Diamagnetism and the Landau bound combined

(a) A particle in the plane has H = Π² + V, where Π = p − A and ħ = 2m = 1. The field curl A is B = 6r, and V = r²/2 − 2r. Enclose its lowest energy E₀ over all angular momenta.
(b) As in (a), with V = 4r² − 2r.

Bounds are rounded outwards (lower ones down, upper ones up). Gaps and percentages come from the rounded numbers as printed.

(a) As [Π₁, Π₂] = iB, Π² − B is a square. By the diamagnetic inequality also Π² ≥ div W − W² for any radial field W, with div W = W′ + W/r. Mixing them in shares θ and 1 − θ gives H ≥ U = V + θB + (1 − θ)(div W − W²).

θ = 1 has U = r²/2 + 4r, and so E₀ ≥ 0.

θ = 0 with W = 0 has
  U = r²/2 − 2r
  U + 2 = r²/2 − 2r + 2 = (1/2)(r − 2)² ≥ 0
so E₀ ≥ −2.

θ = 2/3 with W = r + 2/3 has
  U = r²/2 − 2r + (2/3)·6r + (1/3)(−r² − 4r/3 + 14/9 + 2/(3r)) = r²/6 + 14r/9 + 14/27 + 2/(9r)
  r(U − 5/3) = r³/6 + 14r²/9 − 31r/27 + 2/9 = (961/648)(r − 12/31)² + r³/6 + 47r²/648 ≥ 0
so E₀ ≥ 5/3 > 1.66.

Upper bound. Take A azimuthal, of size 2r². Radial states see the potential 4r⁴ + r²/2 − 2r. The state ψ = e^(−a²r²/2) has ⟨rⁿ⁺²⟩/⟨rⁿ⟩ = (n + 2)/(2a²) and ⟨r⟩ = √π/(2a), and kinetic energy a². So ⟨H⟩ = a² + 8/a⁴ + 1/(2a²) − √π/a, which has a minimum near a = 1.55, and a = 3/2 gives E₀ ≤ 9/4 + 128/81 + 2/9 − 2√π/3 = 1313/324 − 2√π/3 < 2.88.

So 1.66 ≤ E₀ ≤ 2.88, a gap of 33% of ⟨Π²⟩ (3.74). Numerically (uncertified) E₀ ≈ 2.766. On the same scale the lower bounds 0.00, −2.00 and 1.66 miss it by 74%, 127% and 30%, and the upper by 3.0%.

(b) θ = 1 has U = 4r² + 4r, and so E₀ ≥ 0.

θ = 0 with W = 3r/2 has
  U = 4r² − 2r + (3 − 9r²/4) = 7r²/4 − 2r + 3
  U − 17/7 = 7r²/4 − 2r + 4/7 = (7/4)(r − 4/7)² ≥ 0
so E₀ ≥ 17/7 > 2.428.

θ = 1/3 with W = 12r/5 has
  U = 4r² − 2r + (1/3)·6r + (2/3)(24/5 − 144r²/25) = 4r²/25 + 16/5
  U − 16/5 = 4r²/25 ≥ 0
so E₀ ≥ 16/5 = 3.2.

Upper bound. Take A azimuthal, of size 2r². Radial states see the potential 4r⁴ + 4r² − 2r. The state ψ = e^(−a²r²/2) has ⟨rⁿ⁺²⟩/⟨rⁿ⟩ = (n + 2)/(2a²) and ⟨r⟩ = √π/(2a), and kinetic energy a². So ⟨H⟩ = a² + 8/a⁴ + 4/a² − √π/a, which has a minimum near a = 1.69, and a = 5/3 gives E₀ ≤ 25/9 + 648/625 + 36/25 − 3√π/5 < 4.192.

So 3.200 ≤ E₀ ≤ 4.192, a gap of 26% of ⟨Π²⟩ (3.78). Numerically (uncertified) E₀ ≈ 4.1457. On the same scale the lower bounds 0.000, 2.428 and 3.200 miss it by 110%, 45% and 25%, and the upper by 1.2%.